Casimir bounds for a Heisenberg magnet in a field on a square with a triangular roof

Site i has spin sᵢ and spin vector Sᵢ (ħ = 1). Enclose the lowest eigenvalue E₀ of
  (a) H = S₁·S₂ + S₁·S₄ + 2S₁·S₅ + S₂·S₃ + S₂·S₅ + 2S₃·S₄ − Σᵢ Sᵢᶻ, with all spins 1/2
  (b) H = 2S₁·S₂ + S₁·S₄ + S₁·S₅ + S₂·S₃ + 2S₂·S₅ + 2S₃·S₄ − (5/2)Σᵢ Sᵢᶻ, with all spins 1/2

Bounds are rounded outwards (lower ones down, upper ones up). Percentages come from the rounded numbers as printed.

(a) Giving each term its own lowest eigenvalue, E₀ ≥ −17/2. Larger blocks can do better, and the addition of angular momenta solves some of them.

If the spins of two groups of sites add up to p ≥ q, the scalar product of their spin vectors is at least −q(p + 1). Two groups of sites whose spins add up to p and q have, at total spin S, a scalar product of at least [S(S+1) − p(p+1) − q(q+1)]/2. When a block's field μ equals one of its allowed values of S, S(S+1)/2 − μS is least there. Allowing single bonds to take shares of the field, write H as the sum of the left sides in
  (1/2)S₁·S₂ ≥ −(1/2)·(1/2)·(3/2) = −3/8
  (1/2)[S₁·S₂ − (S₁ + S₂)ᶻ] ≥ (1/2)[(2 − 2·(3/4))/2 − 1] = −3/8
  S₁·S₄ ≥ −(1/2)·(3/2) = −3/4
  (3/2)S₁·S₅ ≥ −(3/2)·(1/2)·(3/2) = −9/8
  (1/2)[S₁·S₅ − (S₁ + S₅)ᶻ] ≥ −3/8
  S₂·S₃ ≥ −3/4
  (1/2)S₂·S₅ ≥ −3/8
  (1/2)[S₂·S₅ − (S₂ + S₅)ᶻ] ≥ −3/8
  S₃·S₄ ≥ −3/4
  S₃·S₄ − (S₃ + S₄)ᶻ ≥ (2 − 2·(3/4))/2 − 1 = −3/4
The shared terms add up: 1/2 + 1/2 = 1 for S₁·S₂, S₂·S₅; −1/2 − 1/2 = −1 for S₁ᶻ, S₂ᶻ, S₅ᶻ; 3/2 + 1/2 = 2 for S₁·S₅; 1 + 1 = 2 for S₃·S₄. So E₀ ≥ −6.

Allowing stars (a site with some of its neighbours), write H as the sum of the left sides in
  S₃·S₄ − (S₃ + S₄)ᶻ ≥ −3/4
  S₁·(S₂ + S₄ + S₅) ≥ −(1/2)·(5/2) = −5/4
  S₃·(S₂ + S₄) ≥ −(1/2)·2 = −1
  (1/3)S₅·(S₁ + S₂) ≥ −(1/3)·(1/2)·2 = −1/3
  (2/3)[S₅·(S₁ + S₂) − (3/2)(S₁ + S₂ + S₅)ᶻ] ≥ (2/3)[(15/4 − 3/4 − 2)/2 − 9/4] = −7/6
Here 1 + 1 = 2 for S₃·S₄; 1 + 1/3 + 2/3 = 2 for S₁·S₅; 1/3 + 2/3 = 1 for S₂·S₅; −(2/3)·(3/2) = −1 for S₅ᶻ, S₁ᶻ, S₂ᶻ. So E₀ ≥ −9/2 = −4.5.

Over all pairs of a group with total spin S, Σ Sᵢ·Sⱼ = [S(S+1) − Σ sᵢ(sᵢ+1)]/2. Allowing fully connected groups, write H as the sum of the left sides in
  S₃·S₄ − (S₃ + S₄)ᶻ ≥ −3/4
  S₁·(S₄ + S₅) ≥ −1
  S₃·(S₂ + S₄) ≥ −1
  (1/3)[S₁·S₂ + S₁·S₅ + S₂·S₅] ≥ (1/3)(3/4 − 3·(3/4))/2 = −1/4
  (2/3)[S₁·S₂ + S₁·S₅ + S₂·S₅ − (3/2)(S₁ + S₂ + S₅)ᶻ] ≥ (2/3)[(15/4 − 3·(3/4))/2 − 9/4] = −1
Here 1 + 1 = 2 for S₃·S₄; 1 + 1/3 + 2/3 = 2 for S₁·S₅; 1/3 + 2/3 = 1 for S₁·S₂, S₂·S₅; −(2/3)·(3/2) = −1 for S₁ᶻ, S₂ᶻ, S₅ᶻ. So E₀ ≥ −4. Allowing bipartite blocks (two groups with every bond between them) gains nothing.

For an upper bound, take the state with
  the singlets S₁·S₅ = S₃·S₄ = −3/4
  S₂ᶻ = 1/2
A bond between separate factors of the state gives ⟨Sᵢᶻ⟩⟨Sⱼᶻ⟩. This gives ⟨H⟩ = 2·(−3/4) + 2·(−3/4) − 1/2 = −7/2 = −3.5.

Hence −4 ≤ E₀ ≤ −3.5, a gap of 14% of the trial energy's depth below the spectrum's mean (at 0). Numerically (uncertified) E₀ ≈ −3.6756, so the lower bound has 65% of the slack.

(b) Term by term, E₀ ≥ −13.

Allowing single bonds to take shares of the field, write H as the sum of the left sides in
  (1/2)(−S₁ᶻ) ≥ −1/4
  (3/2)S₁·S₂ ≥ −9/8
  (1/2)[S₁·S₂ − (S₁ + S₂)ᶻ] ≥ −3/8
  (1/2)S₁·S₄ ≥ −3/8
  (1/2)[S₁·S₄ − (S₁ + S₄)ᶻ] ≥ −3/8
  S₁·S₅ − (S₁ + S₅)ᶻ ≥ −3/4
  (1/2)S₂·S₃ ≥ −3/8
  (1/2)[S₂·S₃ − (S₂ + S₃)ᶻ] ≥ −3/8
  (1/2)S₂·S₅ ≥ −3/8
  (3/2)[S₂·S₅ − (S₂ + S₅)ᶻ] ≥ (3/2)[(2 − 2·(3/4))/2 − 1] = −9/8
  2[S₃·S₄ − (S₃ + S₄)ᶻ] ≥ 2[(2 − 2·(3/4))/2 − 1] = −3/2
Here −1/2 − 1/2 − 1/2 − 1 = −5/2 for S₁ᶻ; 3/2 + 1/2 = 2 for S₁·S₂; −1/2 − 1/2 − 3/2 = −5/2 for S₂ᶻ; 1/2 + 1/2 = 1 for S₁·S₄, S₂·S₃; −1/2 − 2 = −5/2 for S₄ᶻ, S₃ᶻ; −1 − 3/2 = −5/2 for S₅ᶻ; 1/2 + 3/2 = 2 for S₂·S₅. So E₀ ≥ −7.

Allowing stars, write H as the sum of the left sides in
  (27/28)[S₁·S₂ − (S₁ + S₂)ᶻ] ≥ (27/28)[(2 − 2·(3/4))/2 − 1] = −81/112
  (15/28)[S₁·S₄ − (S₁ + S₄)ᶻ] ≥ (15/28)[(2 − 2·(3/4))/2 − 1] = −45/112
  (27/28)[S₁·S₅ − (S₁ + S₅)ᶻ] ≥ −81/112
  S₂·S₅ − (S₂ + S₅)ᶻ ≥ −3/4
  (27/14)[S₃·S₄ − (S₃ + S₄)ᶻ] ≥ (27/14)[(2 − 2·(3/4))/2 − 1] = −81/56
  (5/14)S₁·(S₂ + S₄) ≥ −(5/14)·(1/2)·2 = −5/14
  (1/28)S₁·(S₂ + S₄ + S₅) ≥ −(1/28)·(1/2)·(5/2) = −5/112
  (5/14)[S₂·(S₃ + S₅) − (3/2)(S₂ + S₃ + S₅)ᶻ] ≥ (5/14)[(15/4 − 3/4 − 2)/2 − 9/4] = −5/8
  (9/14)S₂·(S₁ + S₃ + S₅) ≥ −(9/14)·(1/2)·(5/2) = −45/56
  (1/21)S₄·(S₁ + S₃) ≥ −(1/21)·(1/2)·2 = −1/21
  (1/42)[S₄·(S₁ + S₃) − (3/2)(S₁ + S₃ + S₄)ᶻ] ≥ (1/42)[(15/4 − 3/4 − 2)/2 − 9/4] = −1/24
Here 27/28 + 5/14 + 1/28 + 9/14 = 2 for S₁·S₂; −27/28 − 15/28 − 27/28 − (1/42)·(3/2) = −5/2 for S₁ᶻ; −27/28 − 1 − (5/14)·(3/2) = −5/2 for S₂ᶻ, S₅ᶻ; 15/28 + 5/14 + 1/28 + 1/21 + 1/42 = 1 for S₁·S₄; −15/28 − 27/14 − (1/42)·(3/2) = −5/2 for S₄ᶻ; 27/28 + 1/28 = 1 for S₁·S₅; 1 + 5/14 + 9/14 = 2 for S₂·S₅; 27/14 + 1/21 + 1/42 = 2 for S₃·S₄; −27/14 − (5/14)·(3/2) − (1/42)·(3/2) = −5/2 for S₃ᶻ; 5/14 + 9/14 = 1 for S₂·S₃. So E₀ ≥ −167/28 ≥ −5.9643.

Allowing fully connected groups, write H as the sum of the left sides in
  (13/20)[S₁·S₄ − (S₁ + S₄)ᶻ] ≥ (13/20)[(2 − 2·(3/4))/2 − 1] = −39/80
  (37/20)[S₃·S₄ − (S₃ + S₄)ᶻ] ≥ (37/20)[(2 − 2·(3/4))/2 − 1] = −111/80
  (1/5)S₁·(S₂ + S₄) ≥ −(1/5)·(1/2)·2 = −1/5
  (7/30)S₂·(S₁ + S₃) ≥ −(7/30)·(1/2)·2 = −7/30
  (7/30)[S₂·(S₁ + S₅) − (3/2)(S₁ + S₂ + S₅)ᶻ] ≥ (7/30)[(15/4 − 3/4 − 2)/2 − 9/4] = −49/120
  (13/30)[S₂·(S₃ + S₅) − (3/2)(S₂ + S₃ + S₅)ᶻ] ≥ (13/30)[(15/4 − 3/4 − 2)/2 − 9/4] = −91/120
  (1/3)S₂·(S₁ + S₃ + S₅) ≥ −(1/3)·(1/2)·(5/2) = −5/12
  (3/20)S₄·(S₁ + S₃) ≥ −(3/20)·(1/2)·2 = −3/20
  S₁·S₂ + S₁·S₅ + S₂·S₅ − (3/2)(S₁ + S₂ + S₅)ᶻ ≥ (15/4 − 3·(3/4))/2 − 9/4 = −3/2
Here 13/20 + 1/5 + 3/20 = 1 for S₁·S₄; −13/20 − (7/30)·(3/2) − 1·(3/2) = −5/2 for S₁ᶻ; −13/20 − 37/20 = −5/2 for S₄ᶻ; 37/20 + 3/20 = 2 for S₃·S₄; −37/20 − (13/30)·(3/2) = −5/2 for S₃ᶻ; 1/5 + 7/30 + 7/30 + 1/3 + 1 = 2 for S₁·S₂; 7/30 + 13/30 + 1/3 = 1 for S₂·S₃; 7/30 + 13/30 + 1/3 + 1 = 2 for S₂·S₅; −(7/30)·(3/2) − (13/30)·(3/2) − 1·(3/2) = −5/2 for S₂ᶻ, S₅ᶻ. So E₀ ≥ −133/24 ≥ −5.5417.

Allowing bipartite blocks, write H as the sum of the left sides in
  (9/20)(−S₅ᶻ) ≥ −9/40
  (9/20)[S₁·S₄ − (S₁ + S₄)ᶻ] ≥ (9/20)[(2 − 2·(3/4))/2 − 1] = −27/80
  (3/20)[S₂·S₅ − (S₂ + S₅)ᶻ] ≥ (3/20)[(2 − 2·(3/4))/2 − 1] = −9/80
  (29/20)[S₃·S₄ − (S₃ + S₄)ᶻ] ≥ (29/20)[(2 − 2·(3/4))/2 − 1] = −87/80
  (3/10)S₂·(S₁ + S₅) ≥ −(3/10)·(1/2)·2 = −3/10
  (3/10)[S₂·(S₃ + S₅) − (3/2)(S₂ + S₃ + S₅)ᶻ] ≥ (3/10)[(15/4 − 3/4 − 2)/2 − 9/4] = −21/40
  (1/4)S₂·(S₁ + S₃ + S₅) ≥ −(1/4)·(1/2)·(5/2) = −5/16
  (1/10)[S₄·(S₁ + S₃) − (3/2)(S₁ + S₃ + S₄)ᶻ] ≥ (1/10)[(15/4 − 3/4 − 2)/2 − 9/4] = −7/40
  (1/30)[S₁·S₂ + S₁·S₅ + S₂·S₅] ≥ (1/30)(3/4 − 3·(3/4))/2 = −1/40
  (29/30)[S₁·S₂ + S₁·S₅ + S₂·S₅ − (3/2)(S₁ + S₂ + S₅)ᶻ] ≥ (29/30)[(15/4 − 3·(3/4))/2 − 9/4] = −29/20
  (9/20)[(S₁ + S₃)·(S₂ + S₄) − (S₁ + S₂ + S₃ + S₄)ᶻ] ≥ (9/20)[(2 − 2·2)/2 − 1] = −9/10
Here −9/20 − 3/20 − (3/10)·(3/2) − (29/30)·(3/2) = −5/2 for S₅ᶻ; 9/20 + 1/10 + 9/20 = 1 for S₁·S₄; −9/20 − (1/10)·(3/2) − (29/30)·(3/2) − 9/20 = −5/2 for S₁ᶻ; −9/20 − 29/20 − (1/10)·(3/2) − 9/20 = −5/2 for S₄ᶻ; 3/20 + 3/10 + 3/10 + 1/4 + 1/30 + 29/30 = 2 for S₂·S₅; −3/20 − (3/10)·(3/2) − (29/30)·(3/2) − 9/20 = −5/2 for S₂ᶻ; 29/20 + 1/10 + 9/20 = 2 for S₃·S₄; −29/20 − (3/10)·(3/2) − (1/10)·(3/2) − 9/20 = −5/2 for S₃ᶻ; 3/10 + 1/4 + 1/30 + 29/30 + 9/20 = 2 for S₁·S₂; 3/10 + 1/4 + 9/20 = 1 for S₂·S₃; 1/30 + 29/30 = 1 for S₁·S₅. So E₀ ≥ −5.45.

For an upper bound, take the state with
  S₁ + S₃ + S₅ (spin 3/2) and S₂ coupled to spin 1 up, with scalar product −5/4 and ⟨S₁ᶻ⟩ = ⟨S₃ᶻ⟩ = ⟨S₅ᶻ⟩ = 5/12, ⟨S₂ᶻ⟩ = −1/4
  S₄ᶻ = 1/2
In a group of sites at its largest spin p, Sᵢ acts as sᵢ/p times the group's spin, and an inner bond gives sᵢsⱼ. The moments follow from a rule: if spins p and q are coupled to total spin S with Sᶻ = S, the first has the mean z component [S(S+1) + p(p+1) − q(q+1)]/(2S + 2). This gives ⟨H⟩ = 2·(−5/12) + (5/12)·(1/2) + 1/4 − 5/12 + 2·(−5/12) + 2·(5/12)·(1/2) − (5/2)·(3/2) = −119/24 ≤ −4.9583.

Hence −5.45 ≤ E₀ ≤ −4.9583, a gap of 9.9% of the trial energy's depth below the spectrum's mean (at 0). Numerically E₀ ≈ −5.1318, so the lower bound has 65% of the slack.